Proving the ground-state spin of a seven-site cluster with 12 bonds as a hopping varies

The seven sites have one orbital each, and the 12 bonds are 1–2–…–7, 1–5, 2–7, 3–6, 3–7, 4–7 and 5–7. The Hamiltonian is H = −t Σ hᵢⱼ + U Σ nᵢ↑nᵢ↓, where hᵢⱼ = Σσ (c†ᵢσ cⱼσ + h.c.) hops along a bond. Here t = −1 and U = 6, so energies are in units of |t|.

Let H(λ) be this Hamiltonian with the hopping on 2–7 multiplied by λ. E(S) is the finite model's lowest energy with six electrons and total spin S. Which spin is lowest at each point of 0.2 ≤ λ ≤ 2?

Lower bounds are rounded down, intervals where the spin is proved are rounded inwards, and those that contain a crossing outwards. Percentages come from the printed intervals.

Values on a grid prove nothing in between, but each E is a minimum of functions linear in λ, and so is concave. It therefore lies above the chord through any two lower bounds, between their points, and below the straight line ⟨H(λ)⟩ of any one trial state, whose slope is that state's hopping energy on the scaled bonds per unit λ. The lower bounds below come from verified Cholesky factorizations (the numbers of multiplets are 490 for S = 0 and 588 for S = 1; 1.1 s in all), and the lines from the lowest state at each point, rounded upwards.

λ | E(0) ≥ | line above E(0) | E(1) ≥ | line above E(1) | other spins ≥
0.2 | −5.2720 | −5.3357 + 0.3191λ | −5.2571 | −5.2753 + 0.0916λ | −4.2924
0.28 | −5.2481 | −5.3262 + 0.2793λ | −5.2517 | −5.2638 + 0.0434λ | −4.2969
0.5 | −5.1988 | −5.283 + 0.1687λ | −5.2573 | −5.2088 − 0.0967λ | −4.3236
1 | −5.3073 | −4.5304 − 0.7768λ | −5.3991 | −4.9096 − 0.4894λ | −4.4587
1.3 | −5.5713 | −4.3022 − 0.9761λ | −5.5863 | −4.6015 − 0.7574λ | −4.6198
1.38 | −5.6513 | −4.2409 − 1.0219λ | −5.6497 | −4.5105 − 0.8253λ | −4.6798
1.5 | −5.7778 | −4.1499 − 1.0851λ | −5.7545 | −4.3729 − 0.921λ | −4.7820
2 | −6.3754 | −3.7907 − 1.2923λ | −6.2975 | −3.8442 − 1.2266λ | −5.3187

The lines above E(0) from λ = 1.5 and 2 meet at λ ≈ 1.7336, at a height of −6.0310. The nearest rival chord, under E(1), is at −6.0082 there and clears both ends too, so S = 0 on that whole interval. Between λ = 1.38 and 1.3, the chord under E(1) minus the line −4.2409 − 1.0219λ above E(0) goes from 0.001422 to −0.01693, which gives S = 0 from 1.38 down to 1.3739. Between λ = 0.28 and 0.2, the chord under E(0) minus the line −5.2638 + 0.0434λ above E(1) goes from 0.003548 to −0.01688, which gives S = 1 from 0.28 down to 0.2662. The points were chosen one at a time, each near the middle of a long stretch that was still open. Using every interval's chords and the lines from its two ends, they decide this much:

point added | proved | share of the range left open
0.2 and 2 | S = 0 on (0.2, 0.21) and (1.9, 2) | 94%
1 | S = 0 on (0.2, 0.22) and (1.81, 2); S = 1 on (0.8, 1.15) | 69%
1.5 | S = 0 on (0.2, 0.22) and (1.44, 2); S = 1 on (0.8, 1.2) | 46%
0.5 | S = 0 on (0.2, 0.24) and (1.44, 2); S = 1 on (0.3, 1.2) | 17%
1.3 | S = 0 on (0.2, 0.24) and (1.41, 2); S = 1 on (0.3, 1.35) | 6.7%
0.28 | S = 0 on (0.2, 0.262) and (1.406, 2); S = 1 on (0.267, 1.353) | 3.2%
1.38 | S = 0 on (0.2, 0.2625) and (1.3739, 2); S = 1 on (0.2662, 1.3692) | 0.47%

The singlet and the triplet cross somewhere in 0.2625 ≤ λ ≤ 0.2662. At λ = 0.28 their lines' slopes are 0.2793 and 0.0434, so raising λ favours the triplet. The triplet and the singlet cross somewhere in 1.3692 ≤ λ ≤ 1.3739. At λ = 1.38 their lines' slopes are −0.8253 and −1.0219, so raising λ favours the singlet.